Temple's inequality for two electrons on a sawtooth ring of four triangles

The bonds ⟨ij⟩ are 1–2, 1–3, 1–7, 1–8, 2–3, 3–4, 3–5, 4–5, 5–6, 5–7, 6–7, 7–8. An up and a down electron hop with amplitude −t, and have energy U on the same site and V on bonded sites. Enclose the lowest eigenvalue E₀ for
  (a) t = 3 on 1–3, 1–7, 3–5, 5–7 and 1 elsewhere; U = 3; V = −2
  (b) t = 2; U = −8; V = −1

Bounds on energies and overlaps are rounded outwards (lower ones down, upper ones up). Percentages come from the rounded numbers as printed.

(a) Let ψ depend on the particles' sites, in the order named. No off-diagonal element is positive, so by Perron–Frobenius some ground state is nonnegative and has every symmetry. Up to the site permutations (1 3 5 7)(2 4 6 8) and (1 3)(4 8)(5 7), and exchanging the electrons, the amplitudes (with their weights) are ψ₁ on [1,1] (4), ψ₂ on [1,2] (16), ψ₃ on [1,3] (8), ψ₄ on [1,4] (16), ψ₅ on [1,5] (4), ψ₆ on [2,2] (4), ψ₇ on [2,4] (8), ψ₈ on [2,6] (4). The weight w counts the configurations that share an amplitude. H is symmetric for the squared norm Σ wψ², and ⟨H⟩ = Σ wψ(Hψ)/Σ wψ². On the amplitudes, H acts as
  (Hψ)₁ = 3ψ₁ − 4ψ₂ − 12ψ₃
  (Hψ)₂ = −ψ₁ − 5ψ₂ − ψ₃ − 3ψ₄ − ψ₆ − ψ₇
  (Hψ)₃ = −6ψ₁ − 2ψ₂ − 2ψ₃ − 2ψ₄ − 6ψ₅
  (Hψ)₄ = −3ψ₂ − ψ₃ − 3ψ₄ − ψ₅ − ψ₇ − ψ₈
  (Hψ)₅ = −12ψ₃ − 4ψ₄
  (Hψ)₆ = −4ψ₂ + 3ψ₆
  (Hψ)₇ = −2ψ₂ − 2ψ₄
  (Hψ)₈ = −4ψ₄

Delete row and column 3. What is left maps (2, 5, 4, 2, 2, 3, 2) to (−14, −44, −34, −16, −14, −18, −16), so none of its levels is below the smallest entry-by-entry ratio of the second vector to the first (Barta). By interlacing, the second level of these equations is at least β = −44/5. Then ⟨(H − E₀)(H − β)⟩ ≥ 0 gives E₀ ≥ ⟨H⟩ − σ²/(β − ⟨H⟩), for a state of variance σ² with ⟨H⟩ < β (Temple), while E₀ ≤ ⟨H⟩.

ψ = (3, 1, 4, 1, 4, 0, 0, 0) has Hψ = (−43, −15, −54, −14, −52, −4, −4, −4), and
  ⟨ψ|ψ⟩ = 36 + 16 + 128 + 16 + 64 = 260
  ⟨ψ|Hψ⟩ = −516 − 240 − 1728 − 224 − 832 = −3540
  ⟨Hψ|Hψ⟩ = 7396 + 3600 + 23328 + 3136 + 10816 + 64 + 128 + 64 = 48532
So ⟨H⟩ = −3540/260 = −177/13 ≤ −13.6153 and σ² = 48532/260 − (3540/260)² ≈ 1.2828. In terms of the three sums, Temple's bound is (β⟨ψ|Hψ⟩ − ⟨Hψ|Hψ⟩)/(β⟨ψ|ψ⟩ − ⟨ψ|Hψ⟩), so E₀ ≥ [−(44/5)·(−3540) − 48532]/[−(44/5)·260 + 3540] = −4345/313 ≥ −13.8818.

ψ = (12, 5, 15, 4, 14, 1, 1, 1) has Hψ = (−164, −66, −204, −58, −196, −17, −18, −16), and
  ⟨ψ|ψ⟩ = 576 + 400 + 1800 + 256 + 784 + 4 + 8 + 4 = 3832
  ⟨ψ|Hψ⟩ = −7872 − 5280 − 24480 − 3712 − 10976 − 68 − 144 − 64 = −52596
  ⟨Hψ|Hψ⟩ = 107584 + 69696 + 332928 + 53824 + 153664 + 1156 + 2592 + 1024 = 722468
So ⟨H⟩ = −52596/3832 ≤ −13.7254 and σ² = 722468/3832 − (52596/3832)² ≈ 0.1470. Then E₀ ≥ [−(44/5)·(−52596) − 722468]/[−(44/5)·3832 + 52596] ≥ −13.7554. This state's squared overlap with the ground state is at least (β − ⟨H⟩)/(β − E₀) (Eckart), and so by the lower bound at least 0.993.

Hence −13.7554 ≤ E₀ ≤ −13.7254, a gap of 0.26% of the trial energy's depth below the best unsymmetrized configuration (at −2). Numerically (uncertified) E₀ ≈ −13.7370, so the lower bound has 61% of the slack.

(b) Now
  (Hψ)₁ = −8ψ₁ − 8ψ₂ − 8ψ₃
  (Hψ)₂ = −2ψ₁ − 3ψ₂ − 2ψ₃ − 2ψ₄ − 2ψ₆ − 2ψ₇
  (Hψ)₃ = −4ψ₁ − 4ψ₂ − ψ₃ − 4ψ₄ − 4ψ₅
  (Hψ)₄ = −2ψ₂ − 2ψ₃ − 2ψ₄ − 2ψ₅ − 2ψ₇ − 2ψ₈
  (Hψ)₅ = −8ψ₃ − 8ψ₄
  (Hψ)₆ = −8ψ₂ − 8ψ₆
  (Hψ)₇ = −4ψ₂ − 4ψ₄
  (Hψ)₈ = −8ψ₄

Delete row and column 3. What is left maps (5, 3, 2, 2, 5, 2, 2) to (−64, −37, −22, −16, −64, −20, −16), so β = −64/5.

ψ = (4, 2, 2, 1, 2, 2, 1, 1) has Hψ = (−64, −26, −38, −18, −24, −32, −12, −8), and
  ⟨ψ|ψ⟩ = 64 + 64 + 32 + 16 + 16 + 16 + 8 + 4 = 220
  ⟨ψ|Hψ⟩ = −1024 − 832 − 608 − 288 − 192 − 256 − 96 − 32 = −3328
  ⟨Hψ|Hψ⟩ = 16384 + 10816 + 11552 + 5184 + 2304 + 4096 + 1152 + 256 = 51744
So ⟨H⟩ = −3328/220 = −832/55 ≤ −15.1272 and σ² = 51744/220 − (3328/220)² ≈ 6.3656. Then E₀ ≥ [−(64/5)·(−3328) − 51744]/[−(64/5)·220 + 3328] = −17.8625.

ψ = (16, 6, 9, 4, 7, 6, 3, 2) has Hψ = (−248, −94, −141, −62, −104, −96, −40, −32), and
  ⟨ψ|ψ⟩ = 1024 + 576 + 648 + 256 + 196 + 144 + 72 + 16 = 2932
  ⟨ψ|Hψ⟩ = −15872 − 9024 − 10152 − 3968 − 2912 − 2304 − 960 − 256 = −45448
  ⟨Hψ|Hψ⟩ = 246016 + 141376 + 159048 + 61504 + 43264 + 36864 + 12800 + 4096 = 704968
So ⟨H⟩ = −45448/2932 ≤ −15.5006 and σ² = 704968/2932 − (45448/2932)² ≈ 0.1681. Then E₀ ≥ [−(64/5)·(−45448) − 704968]/[−(64/5)·2932 + 45448] ≥ −15.5630. This state's squared overlap with the ground state is at least 0.977.

Hence −15.5630 ≤ E₀ ≤ −15.5006, a gap of 0.83% of the trial energy's depth below the best unsymmetrized configuration (at −8). Numerically E₀ ≈ −15.5128, so the lower bound has 80% of the slack.